The best order of 8 unequal inverse-square repellers on a ring

8 classical particles move on a circle of radius 1: 5 of kind A (charge q = 1) and 3 of kind B (charge q = 6). A pair at chord distance r adds qq′/r². Find the order in the ground state, and enclose its energy E₀.

Bounds, including the cost of other orders, are rounded outwards (lower ones down, upper ones up), and the closest rival's energy down and its slack up. Percentages come from the printed bounds.

Clusters first. Each pair is best off diametrically opposite, which gives AA 10 × 0.25, AB 15 × 1.5, BB 3 × 9. So E₀ ≥ 52. The sum of a triple's three such pair energies has the minimum (certified as below) AAA 1.000 (×10), AAB 4.000 (×30), ABB 14.374 (×15), BBB 36.000 (×1). Each pair lies in 6 triples, and dividing the total by 6 gives E₀ ≥ 63.60. The 70 clusters of 4, divided by 15, give 74.70. The 56 clusters of 5, divided by 20, give 86.18.

In a fixed cyclic order a pair's angle θ stays between 0 and 2π, and with r = 2 sin(θ/2) its energy has a second derivative of at least (1/8)qq′. Under shifts δ with Σqδ = 0, the pairs' Taylor terms ½ × (1/8)qq′(δ − δ′)² add up to (23/16)Σqδ², as Σq = 23. So trial angles with net torques G (per radian) bound their whole order by E ≥ E_trial − Σ (4/23)G²/q. Take AABAABAB at 0, 29.5, 78.9, 128.3, 157.9, 207.4, 258.9, 310.5 degrees. For each later particle, a row gives the distance, the pair energy and the torque on that particle, each calculated from the angles.
A₁ | 0.509, 3.8567, 14.649 | 1.271, 3.7153, 4.515 | 1.8, 0.3087, 0.15 | 1.963, 0.2595, 0.051 | 1.943, 1.5891, −0.387 | 1.544, 0.4193, −0.345 | 0.837, 8.5579, −18.564
A₂ | 0.836, 8.5904, 18.677 | 1.519, 0.4337, 0.372 | 1.801, 0.3084, 0.149 | 2, 1.5005, 0.028 | 1.817, 0.3029, −0.139 | 1.272, 3.7074, −4.497
B₃ | 0.836, 8.5904, 18.677 | 1.272, 3.7074, 4.497 | 1.801, 11.0939, 5.351 | 2, 1.5, 0 | 1.801, 11.1032, −5.368
A₄ | 0.511, 3.8313, 14.501 | 1.274, 3.6996, 4.48 | 1.817, 0.3029, 0.139 | 2, 1.5006, −0.029
A₅ | 0.837, 8.5579, 18.564 | 1.543, 0.4199, 0.346 | 1.943, 1.5891, 0.387
B₆ | 0.869, 7.9473, 16.477 | 1.566, 14.6741, 11.651
A₇ | 0.87, 7.9187, 16.381
particle | G | slack
A₁ | −0.069 | 0.00083
A₂ | 0.059 | 0.00061
B₃ | 0.035 | 3.6×10⁻⁵
A₄ | 0.108 | 0.0020
A₅ | −0.099 | 0.0017
B₆ | −0.092 | 0.00025
A₇ | 0.097 | 0.0016
B₈ | −0.039 | 4.4×10⁻⁵
The rows' pair energies sum to 18.7065 + 14.8433 + 35.9949 + 9.3344 + 10.5669 + 22.6214 + 7.9187. The minimum for AABAABAB is therefore in [119.9790, 119.9862].

trial for AABAABAB | lower | upper | gap/E₀
equal spacing | −117 | 127 | 203%
equilibrium rounded to 5° | 104 | 121 | 14%
equilibrium rounded to 1° | 118.8 | 120.1 | 1.1%
equilibrium rounded to 0.1° | 119.9790 | 119.9862 | 0.0060%
Measured from the final upper bound, the cluster bounds leave 57%, 47%, 38% and 28%.

The closest rival, AAABABAB, taken at 0, 28.4, 56.7, 105.3, 156.8, 208.4, 260, 311.4, has the torques 0.041, −0.194, 0.137, 0.031, −0.023, −0.039, −0.077, 0.123, so it can't go below its energy less its slack, 120.511 − 0.012 = 120.499. Certifying all 5 orders (up to rotation and reflection) at their equilibria, in interval arithmetic, took 0.01 s.
rank | order | spacings, each to the nearest degree | E, at least
1 | AABAABAB | 30, 49, 49, 30, 49, 52, 52, 49 | 119.9860
2 | AAABABAB | 28, 28, 49, 51, 52, 52, 51, 49 | 120.511
3 | AAABAABB | 28, 28, 48, 49, 29, 49, 79, 49 | 121.76
4 | AAAABABB | 28, 27, 28, 48, 51, 51, 79, 48 | 122.57
5 | AAAAABBB | 27, 27, 27, 27, 48, 78, 78, 48 | 124.85
The first equilibrium's energy is at most 119.9861. So 119.9860 ≤ E₀ ≤ 119.9861, and the ground state is AABAABAB. Any inequivalent order costs at least 0.52 more, about 0.43% of E₀.